Ground-state energy of soft matter in the plane with the contact repulsion max(0, 1 − r/2.9)³

Identical classical particles lie in the plane at mean density 1, with the pair energy v(r) = max(0, 1 − r/2.9)³. They may coincide. Bound e₀, the infimum of the energy per particle e over all periodic configurations, with any cell and any number of particles in it.

Bounds are rounded outwards (lower ones down, upper ones up). Unless stated otherwise, gaps come from the printed bounds.

Poisson summation gives, for any smooth and rapidly falling radial h,
e = [ĥ(0) − h(0)]/2 + ½ Σ n (v − h)(r) + ½ Σ m ĥ(k),
where n is the mean number of partners at distance r, m ≥ 0 is the Bragg intensity at |k| > 0 (1 for each reciprocal vector of a lattice), and transforms use exp(−2πik·x). The first term is Cohn and Kumar's bound if h ≤ v and ĥ ≥ 0. Numerically v̂(0) = 2.642, and v̂ stays above −10⁻⁵ up to k = 4.

The best trial crystal from a wider scan, and four of its rivals, with each pair on a site costing v(0) = 1. Both v and e use the unrounded r, and e covers all shells, with the tail bounded.
crystal | per site | first three r (n) on other sites | v(r) | e, at most
centred rectangular (b/a = 2) | 1 | 1 (2), 1.118 (4), 1.803 (4) | 0.281, 0.232, 0.0542 | 0.938117
triangular | 1 | 1.075 (6), 1.861 (6), 2.149 (6) | 0.249, 0.0460, 0.0174 | 0.938210
square | 1 | 1 (4), 1.414 (4), 2 (4) | 0.281, 0.134, 0.0299 | 0.93925
triangular | 2 | 1.52 (12), 2.632 (12), 3.039 (12) | 0.108, 0.000788, 0 | 1.152
square | 2 | 1.414 (8), 2 (8), 2.828 (8) | 0.134, 0.0299, 1.50×10⁻⁵ | 1.158

A certificate of degree 3. With x = 0.5πr² and y = πk²/0.5, the transform takes x, x², x³ times e⁻ˣ to 1 − y, 2 − 4y + y², 6 − 18y + 9y² − y³ times 0.5^(−1) e⁻ʸ. So
h = (0.637 + 0.107x + 0.249x² − 0.0209x³) e⁻ˣ has
ĥ = 0.5^(−1) (1.1166 − 0.7268y + 0.0609y² + 0.0209y³) e⁻ʸ.
Interval arithmetic proves h ≤ v and ĥ ≥ 0. It's nearly tight at r = 1.08 (v = 0.2472, h = 0.2466), r = 2.88 (v = 3.280×10⁻⁷, h = −4.226×10⁻⁶) and k = 0.65 (ĥ = 0.0010). With ĥ(0) = 2.2332 it gives e₀ ≥ 0.79.

Higher degrees, verified in the same way, with the best of five widths. Gaps are relative to the correlation energy, 0.3829, by which the upper bound undercuts the 1.321 of uncorrelated particles. The shells (uncertified) are the first with a weight over 0.001 in the relaxed optimum, the cheapest n, m ≥ 0 that obey Poisson's formula to that degree. No configuration need have them.
degree | x/πr² | r (n) | k (m) | lower bound | gap | seconds (for that width)
3 | 0.5 | 1.082 (6.51), 2.875 (1126) | 0.646 (0.26) | 0.802 | 36% | 0.06
7 | 0.5 | 1.066 (5.78), 1.851 (8.05), 2.527 (12.1) | 1.019 (3.44), 1.217 (3.39) | 0.93587 | 0.59% | 0.06
15 | 0.8 | 1.051 (5.42), 1.675 (3.81), 1.972 (3.6) | 0.973 (2.25), 1.18 (4.27) | 0.937358 | 0.20% | 0.1
27 | 0.8 | 1.051 (5.43), 1.685 (4.11), 2.037 (5.19) | 0.971 (2.19), 1.178 (4.33) | 0.937447 | 0.17% | 0.2
41 | 1 | 1.051 (5.43), 1.678 (3.84), 1.942 (2.21) | 0.971 (2.19), 1.178 (4.32) | 0.937450 | 0.17% | 0.4
So 0.937450 ≤ e₀ ≤ 0.938117.

The gap, from unrounded values, shell by shell in the best trial state:
shell | n or m | share of gap
r = 1 | 2 | 10.1%
r = 1.118 | 4 | 16.1%
r = 1.803 | 4 | 0.2%
k = 1 | 2 | 6.5%
k = 1.118 | 4 | 22.6%
k = 1.803 | 4 | 29.9%
Farther shells supply 14.6%.

The last h also proves e₀ ≥ 1.264511ρ − 0.327061 at every density ρ.